The best shape of cluster for the spinless model with two repulsions on the face-centred cubic lattice at n = 1/2

Spinless fermions move on an infinite three-dimensional lattice. The bond vectors, in the lattice basis, are of two types:
  α: (1,0,0), (0,1,0), (0,0,1), (1,0,−1), (1,−1,0), (0,1,−1), with t = 1, V = 4
  β (farther pairs): (1,1,−1), (1,−1,1), (1,−1,−1), with t = 0, V = 3
Each site has 18 bonds.

  H = Σ_bonds [−t T_ij + V q_i q_j],

with T_ij = c†_i c_j + h.c. and q_i = n_i − ½. There are n = 1/2 fermions per site, and e is the ground-state energy per site.

Which of these clusters of five sites gives the highest lower bound on e? Sites are named by position, so 100 is the site at (1,0,0).
  (a) 030 032 102 121 211
  (b) 012 020 111 202 210
  (c) 011 013 100 102 111
  (d) 001 002 010 012 110
  (e) 011 012 021 100 111
  (f) 011 012 020 021 101
  (g) 001 002 010 011 100
  (h) 001 002 010 011 101
  (i) 010 011 100 101 110

Bounds are rounded outwards (lower ones down, upper ones up), and a tiny safety margin can shift even round values. Gaps come from the printed numbers.

Averaging a ground state over the lattice's symmetries keeps its energy and gives equivalent terms equal means. So if a cluster operator h has the same total coefficient, for each type of term, as one cell of H − μ Σ q_i, then e = ⟨h⟩, which is at least the lowest level λ of h over all sectors of particle number. Each bound has its own best μ, and a cluster's means refer to a mixture of the lowest states of h with the right density. A cell has six α bonds and three β bonds, so with the sites numbered as listed, equal weights are:
cluster | bonds | shape | weight of a bond (α, β) | of a site
(a) | α 45, β 14 24 35 | tree | 6, 1 | 1/5
(b) | α 13 35, β 23 34 | star | 3, 3/2 | 1/5
(c) | α 15 45, β 13 14 24 | triangle, two dangling sites | 3, 1 | 1/5
(d) | α 12 13 24 35, β 15 | triangle, two dangling sites | 3/2, 3 | 1/5
(e) | α 12 13 15 23 25 35, β 14 | four triangles, one dangling site | 1, 3 | 1/5
(f) | α 12 13 14 15 24 34, β 25 | three triangles | 1, 3 | 1/5
(g) | α 12 13 14 15 24 34 35, β 45 | five triangles | 6/7, 3 | 1/5
(h) | α 12 13 14 15 24 25 34 45, β 35 | seven triangles | 3/4, 3 | 1/5
(i) | α 12 13 15 24 25 34 35 45, β 14 23 | complete graph | 3/4, 3/2 | 1/5

Upper bounds come from trial states. Uncorrelated sites, filled at random, have energy 0. A Hartree–Fock state in a doubled cell (densities that differ by up to 0.95 on equivalent sites) gives e ≤ −2.4535. Separate rods holding 4/9 of the bonds, in matrix-product states of bond dimension 50, give e ≤ −1.5995. A gap is the distance from a lower bound to −2.4535, relative to the energy 2.4535 gained over the uncorrelated sites.

Each bound is at its best μ. N lists the particle numbers in one optimal mixture, with uncertified probabilities.
cluster | equal weights | optimized weights | gap | N | seconds
(a) | −12.4081 | −12.4081 | 406% | 2 (0.50), 3 (0.50) | 0.1
(b) | −9.7501 | −9.7501 | 297% | 1 (0.50), 4 (0.50) | <0.1
(c) | −8.9462 | −7.3085 | 198% | 1 (0.22), 2 (0.28), 3 (0.28), 4 (0.22) | <0.1
(d) | −7.5475 | −6.9107 | 182% | 2 (0.50), 3 (0.50) | <0.1
(e) | −5.9664 | −5.4830 | 123% | 2 (0.50), 3 (0.50) | <0.1
(f) | −5.9221 | −5.0533 | 106% | 2 (0.50), 3 (0.50) | <0.1
(g) | −5.7704 | −4.7978 | 96% | 2 (0.50), 3 (0.50) | <0.1
(h) | −5.0757 | −4.3899 | 79% | 2 (0.50), 3 (0.50) | <0.1
(i) | −4.1002 | −3.8590 | 57% | 2 (0.50), 3 (0.50) | <0.1

Cluster (i) is best either way. Here a cluster with more bonds always gives the better optimized bound. Reweighting helps (c) most, by 1.6377.

The weights of (a), at μ = 0, round to
  h = −6 T_45 + 24 q_4 q_5 + 6(q_1 q_4 + q_2 q_4)/2 + 3 q_3 q_5.
With 0, 1, 2, … fermions the lowest levels are about 8.25, −12.05, −12.408, −12.408, −12.05, 8.25. The proved minimum gives e ≥ −12.4081.

The weights of (h), at μ = 3.74, round to
  h = −2.01(T_12 + T_24)/2 − 0.18(T_13 + T_34)/2 − 0.55 T_14 − 1.81(T_15 + T_45)/2 − 1.45 T_25 + 1.32(q_1 q_2 + q_2 q_4)/2 + 9.74(q_1 q_3 + q_3 q_4)/2 + 2.34 q_1 q_4 + 10.61(q_1 q_5 + q_4 q_5)/2 − 0.01 q_2 q_5 + 9 q_3 q_5 − 1.96(q_1 + q_4)/2 − 0.92 q_2 − 0.01 q_3 − 0.85 q_5.
The levels are about 10.12, −1.43, −4.394, −4.391, −3.07, 6.38. The proved minimum gives e ≥ −4.3945. A separate certificate, not shown, has less rounded coefficients, and its own minimum over all particle numbers gives −4.3899.

For (i), at μ = −0.05, h is the sum over rows of the coefficient times the average of the operators.
operators | equal share | mean at equal shares (uncertified) | optimized coefficient, rounded
T_ij on α bonds, total −6:
  T_12, T_13, T_24, T_34 | 1/2 | 0.33 | −3.71
  T_15, T_25, T_35, T_45 | 1/2 | 0.46 | −2.29
q_i q_j on α bonds, total 24:
  q_1 q_2, q_1 q_3, q_2 q_4, q_3 q_4 | 1/2 | −0.03 | 12.08
  q_1 q_5, q_2 q_5, q_3 q_5, q_4 q_5 | 1/2 | −0.05 | 11.92
q_i, total 0.05:
  q_1, q_2, q_3, q_4 | 4/5 | 0.05 | 0.72
  q_5 | 1/5 | −0.18 | −0.67
The terms that leave no choice add 9(q_1 q_4 + q_2 q_3)/2.
The levels are about 8.22, −0.77, −3.860, −3.860, −0.52, 8.27. The proved minimum gives e ≥ −3.8604. A separate certificate with less rounded coefficients gives −3.8590. Equal weights let ⟨q_1⟩ exceed ⟨q_5⟩ by 0.23, and the optimum brings both to about 0.00.

The gap 1.4055 of (i) splits among the terms of H by the difference of their uncertified means:
term | coefficient per site | mean in the bound | in the best trial state | part of the gap
T_ij on α bonds | −6 | 0.3530 | 0.0650 | 1.7280
q_i q_j on α bonds | 24 | −0.0424 | −0.0021 | 0.9672
q_i q_j on β bonds | 9 | −0.0803 | −0.2236 | −1.2897

Two shapes can share H, each adding its own λ. Pairing (i) with (e) gives −3.8327 and with (h) −3.8327, and pairing it with (a), (b), (c), (d), (f) or (g) gains nothing at this precision.

Result: −3.8327 ≤ e ≤ −2.4535, a gap of 56%. The lower bound comes from pairing (i) with (e), by a separate certificate that is not shown.

With V tripled, the optimized bounds become (a) −27.0312, (b) −25.3115, (c) −13.8024, (d) −13.3099, (e) −13.4108, (f) −10.4045, (g) −9.8293, (h) −9.4188 and (i) −7.6404, so the lead is unchanged.